The order of the low levels of two electrons on charges 1/2, 3/2, 1/2 and 1/2 (60° rhombus, R = 2.5 bohr)

Two electrons move in the continuum around fixed point charges: X(1), X(2), X(3) and X(4) go round a rhombus of side R, whose angle at X(1) is 60°, where R = 2.5. In atomic units Ĥ = h₁ + h₂ + 1/r₁₂, with h = −∇²/2 − (1/2)/r_X(1) − (3/2)/r_X(2) − (1/2)/r_X(3) − (1/2)/r_X(4). Energies omit the Coulomb energy among the centres, 2·(1/4)/2.5 + 3·(3/4)/2.5 + (1/4)/4.33 ≈ 1.158. The point group is C2v, with X(1) at (0, 2.17, −0.42), X(2) at (0, 0, 0.83), X(3) at (0, −2.17, −0.42) and X(4) at (0, 0, −1.67). Levels are numbered 1¹A₁, 2¹A₁, … in each sector. How much of their order can be proved?

Bounds are rounded outwards (lower ones down, upper ones up). Gaps come from the printed numbers.

The states of h below −0.205 are counted by the eigenvalues above 1 of its Birman–Schwinger kernel. Expanding that in 1540 Sturmians, with a bound on the rest, shows that eigenvalue number 31 is at most 0.965, so there are only 30: 13×a₁ + 7×b₂ + 7×b₁ + 3×a₂. Gaussian orbitals |i⟩ approximate those, and 4×a₁ + 2×b₂ + a₂ + 2×b₁ more allow for correlation. Bounds on their residuals prove h ≥ Σ eᵢ|i⟩⟨i| − 0.205(1 − P), where P projects on all 39. These are the main ones used below, with their radius about the centre of charge, their mean inverse distance from each kind of centre (which shows where they sit) and their e:

orbital | √⟨r²⟩ | ⟨1/r_X(1)⟩ | ⟨1/r_X(2)⟩ | ⟨1/r_X(4)⟩ | e
1a₁ | 1.36 | 0.41 | 1.48 | 0.43 | −1.7367
2a₁ | 2.30 | 0.44 | 0.55 | 0.71 | −0.9773
1b₂ | 2.56 | 0.53 | 0.46 | 0.39 | −0.9007
1b₁ | 2.72 | 0.34 | 0.47 | 0.36 | −0.7527
3a₁ | 3.4 | 0.35 | 0.45 | 0.31 | −0.6793
4a₁ | 3.6 | 0.36 | 0.34 | 0.39 | −0.5482

Without repulsion a configuration has its bare energy, the sum of its e. A state with an electron outside P is only known to lie above −1.7367 − 0.205 = −1.9417, a ceiling on every bound from these orbitals. Bazley's projection restores part of the repulsion: by Cauchy–Schwarz, 1/r₁₂ is at least the operator that is (Q r₁₂ Q)⁻¹ on a set Q of configurations and 0 elsewhere, so that replacement lowers every level. Here Q holds all 1521 products, and the true Ĥ in the same space gives upper bounds (28 s). Each gap is relative to the level's distance below the one-electron ion at −1.736.

level | leading configuration (uncertified) | its bare energy | lower | upper | gap
1¹A₁ | (1a₁)² 85% | −1.7367 − 1.7367 = −3.4734 | −2.736 | −2.695 | 4.3%
1³A₁ | 1a₁ 2a₁ 95% | −1.7367 − 0.9773 = −2.7140 | −2.340 | −2.333 | 1.2%
1³B₂ | 1a₁ 1b₂ 94% | −1.7367 − 0.9007 = −2.6374 | −2.266 | −2.258 | 1.5%
2¹A₁ | 1a₁ 2a₁ 75% | −1.7367 − 0.9773 = −2.7140 | −2.251 | −2.225 | 5.3%
1¹B₂ | 1a₁ 1b₂ 87% | −1.7367 − 0.9007 = −2.6374 | −2.228 | −2.213 | 3.1%
1³B₁ | 1a₁ 1b₁ 88% | −1.7367 − 0.7527 = −2.4894 | −2.128 | −2.123 | 1.3%
1¹B₁ | 1a₁ 1b₁ 77% | −1.7367 − 0.7527 = −2.4894 | −2.101 | −2.093 | 2.2%
2³A₁ | 1a₁ 3a₁ 89% | −1.7367 − 0.6793 = −2.4160 | −2.097 | −2.091 | 1.7%
3¹A₁ | 1a₁ 3a₁ 71% | −1.7367 − 0.6793 = −2.4160 | −2.069 | −2.057 | 3.7%
3³A₁ | 1a₁ 4a₁ 69% | −1.7367 − 0.5482 = −2.2849 | −2.007 | −2.000 | 2.7%
4¹A₁ | 1a₁ 4a₁ 71% | −1.7367 − 0.5482 = −2.2849 | −2.000 | −1.990 | 3.9%

The same calculation puts every other level at −1.976 or above, so exactly 6·1 + 5·3 = 21 states lie lower, counting each level's spin and spatial degeneracy. The proved order is 1¹A₁ < 1³A₁ < 1³B₂ < {2¹A₁, 1¹B₂} < 1³B₁ < {1¹B₁, 2³A₁} < 3¹A₁ < {3³A₁, 4¹A₁}, with overlapping enclosures in braces. Repulsion puts 1³B₂ below 2¹A₁, although 1a₁ 1b₂ starts 0.0766 above 1a₁ 2a₁.

Separate Temple–Lehmann bounds with correlated Gaussians narrow 1¹A₁ to [−2.7009844, −2.7009727], 1³A₁ to [−2.3348027, −2.3347529] and 1³B₂ to [−2.2598578, −2.2598234].

Where one configuration makes up at least half of both a triplet and a singlet of the same symmetry, the best of these enclosures test Hund's rule. The means are those of the pure configuration in each spin:

configuration | levels | ⟨r₁₂⟩ | ⟨1/r₁₂⟩ | singlet − triplet | lower level
1a₁ 2a₁ | 1³A₁, 2¹A₁ | 2.84, 2.54 | 0.405, 0.545 | [0.0837529, 0.1098027] | triplet
1a₁ 1b₂ | 1³B₂, 1¹B₂ | 2.85, 2.56 | 0.407, 0.494 | [0.0318234, 0.0468578] | triplet
1a₁ 1b₁ | 1³B₁, 1¹B₁ | 2.89, 2.64 | 0.408, 0.491 | [0.022, 0.035] | triplet
1a₁ 3a₁ | 2³A₁, 3¹A₁ | 3.27, 3.16 | 0.357, 0.434 | [0.022, 0.040] | triplet
1a₁ 4a₁ | 3³A₁, 4¹A₁ | 3.64, 3.60 | 0.324, 0.348 | [0.000, 0.017] | undecided